The Hartree–Fock weight in HSB, from energy moments

HSB lies in the yz plane, with z pointing from S to B and H on the +y side. It has S–H = 1.36 Å, S–B = 1.81 Å and ∠HSB = 87°. Ĥ is the Coulomb Hamiltonian of 8 electrons (14 more are frozen) in 8 orbitals: 7a′² 8a′² 2a″² 9a′² of Hartree–Fock (RHF) in cc-pVDZ, and the 4 virtual combinations closest to the STO-3G space. Its rounded integrals define a finite-basis problem, not the continuum one. Energies are in mEh, with totals counted from E(RHF) = −422.717 Eh. The Fock levels are 7a′ −614 (47% on S), 8a′ −550 (73% on S), 2a″ −423 (89% on S), 9a′ −348 (82% on B), 10a′ 171 (94% on B), 3a″ 188 (89% on B), 11a′ 353 (50% on S) and 12a′ 479 (53% on B). Percentages are uncertified weights of orbitals on atoms and, below, of vectors in excitations i → a of the RHF determinant (only the largest are listed).

ψ is the lowest of 924 ¹A′ states (in Cs), with energy E₀. Bound w = |⟨Φ|ψ⟩|², for the RHF determinant Φ, from its Lanczos coefficients a_k (diagonal) and b_k, which encode its energy moments, and a sharp floor under the second level. Bounds are rounded outwards. Widths are taken from the printed bounds; other table entries, intermediate steps and diagnostics use unrounded values.

As exceptions, (V/D)², the share of the variance and the share of the slack come from the printed numbers.

The second ¹A′ level (93% 9a′ → 10a′), rounded down, is β = 139. A verified Cholesky factorization of Ĥ − β plus a rank-one term proves that only ψ lies below it (this step needs the whole matrix, and is not timed below). So w is Φ's whole weight below 139. These are the heaviest excitations in ψ, each with the norm V and mean energy D of its part of ĤΦ, and the first-order weight (V/D)² (all uncertified):
excitation | coupling V | energy D | (V/D)² | weight in ψ
9a′² → 10a′² | 52 | 407 | 0.016 | 0.013
9a′² → 3a″² | 51 | 437 | 0.014 | 0.0084
7a′ 9a′ → 10a′² | 44 | 732 | 0.0036 | 0.0045
2a″ 9a′ → 3a″ 12a′ | 59 | 876 | 0.0045 | 0.0033
7a′ 9a′ → 3a″² | 41 | 744 | 0.0030 | 0.0032

Their V² make up 20% of the variance, b₁² = 247.51². With a₁ = 0, Cantelli's inequality gives w ≥ 139²/(139² + 247.51²) ≈ 0.239. Next, a₂ = 1223.70, so the Ritz values are 611.85 ∓ √(611.85² + 247.51²) = −48.17 and 1271.87. As E₀ is below the first, averaging (Ĥ − 1271.87)² in Φ gives w ≤ (247.51² + 1271.87²)/1320.04² ≈ 0.964 (Gauss). For the other side, the pivots of the Lanczos matrix minus β start from d₁ = −139, with d₂ = 1223.70 − 139 + 247.51²/139 = 1525.4. Closing the chain with a* = β + b₂²/d₂ = 139 + 592.67²/1525.4 = 369.3 makes β an eigenvalue, with the levels −104.4, 139 and 1558.4 (Gauss–Radau) and the lowest eigenvector (1, −0.4219, 0.5279). No spectrum with these moments has less weight below β (Chebyshev–Markov–Stieltjes), so w ≥ 1/(1 + 0.4219² + 0.5279²) ≈ 0.686.

Repeating this for 10 steps (5 ms to find a_k and b_k), the lowest levels also enclose E₀ (Lehmann, Ritz). The last column uses the uncertified w = 0.93107:
k | a_k | b_k | d_k | a* | E₀ ≥ | E₀ ≤ | w ≥ | w ≤ | width/(1 − w)
1 | 0 | 248 | −139 | −302 | −440.8 | 0 | 0.239 | 1 | 11
2 | 1224 | 593 | 1525 | 369 | −104.5 | −48.1 | 0.686 | 0.964 | 4.0
3 | 2072 | 1254 | 1703 | 1062 | −73.4 | −55.0 | 0.829 | 0.950 | 1.8
4 | 2971 | 1601 | 1909 | 1482 | −65.4 | −57.6 | 0.879 | 0.941 | 0.90
5 | 3966 | 1887 | 2484 | 1572 | −62.1 | −58.6 | 0.905 | 0.937 | 0.46
6 | 4353 | 1985 | 2781 | 1556 | −60.5 | −59.0 | 0.919 | 0.934 | 0.22
7 | 3659 | 1396 | 2104 | 1065 | −59.79 | −59.30 | 0.9268 | 0.9325 | 0.083
8 | 2561 | 1379 | 1496 | 1411 | −59.61 | −59.39 | 0.9289 | 0.9318 | 0.042
9 | 3530 | 1519 | 2119 | 1228 | −59.515 | −59.429 | 0.9301 | 0.9314 | 0.019
10 | 3110 | 1433 | 1882 | 1231 | −59.478 | −59.443 | 0.93067 | 0.93122 | 0.0080

At k = 3, 84% of the slack is in the lower bound, whose spectrum puts 0.14 at 139. The true second level has 7.0×10⁻⁵, and the heaviest excited levels have 0.0039 at 259 (77% 2a″ → 3a″), 0.013 at 415 (74% 9a′² → 3a″²) and 0.0064 at 694 (21% 7a′ 9a′ → 3a″²), uncertified. Lowering β to 40 or −20 would leave w ≥ 0.612 or 0.177. Knowing E₀ = −59.45 would give Eckart's w ≥ 139/198.45 ≈ 0.700, and Gordon's w ≤ 1/(1 + (59.45/247.51)²) ≈ 0.946, and then [0.893, 0.937] at k = 2, [0.917, 0.933] at k = 3 and [0.9253, 0.9320] at k = 4.

Varying S–B, with new orbitals each time:
S–B | b₁ | a₂ | b₂ | β | w ≥ (Cantelli) | w at k = 2 | w later | heaviest excitation
1.60 Å | 253 | 1377 | 658 | 140 | 0.235 | [0.683, 0.970] | [0.9377, 0.9402] at k = 8 | 1.3% 9a′² → 10a′²
1.81 Å | 248 | 1224 | 593 | 139 | 0.239 | [0.686, 0.964] | [0.9289, 0.9318] at k = 8 | 1.3% 9a′² → 10a′²
2.10 Å | 244 | 1048 | 520 | 119 | 0.192 | [0.644, 0.954] | [0.9149, 0.9187] at k = 8 | 0.78% 7a′ 9a′ → 10a′²
2.40 Å | 241 | 924 | 471 | 84 | 0.107 | [0.552, 0.944] | [0.9004, 0.9037] at k = 9 | 1.7% 9a′² → 11a′²
2.90 Å | 239 | 819 | 433 | 23 | 0.009 | [0.310, 0.933] | [0.8711, 0.8752] at k = 11 | 3.7% 9a′² → 11a′²

So w falls at each step from 1.60 Å to 2.90 Å.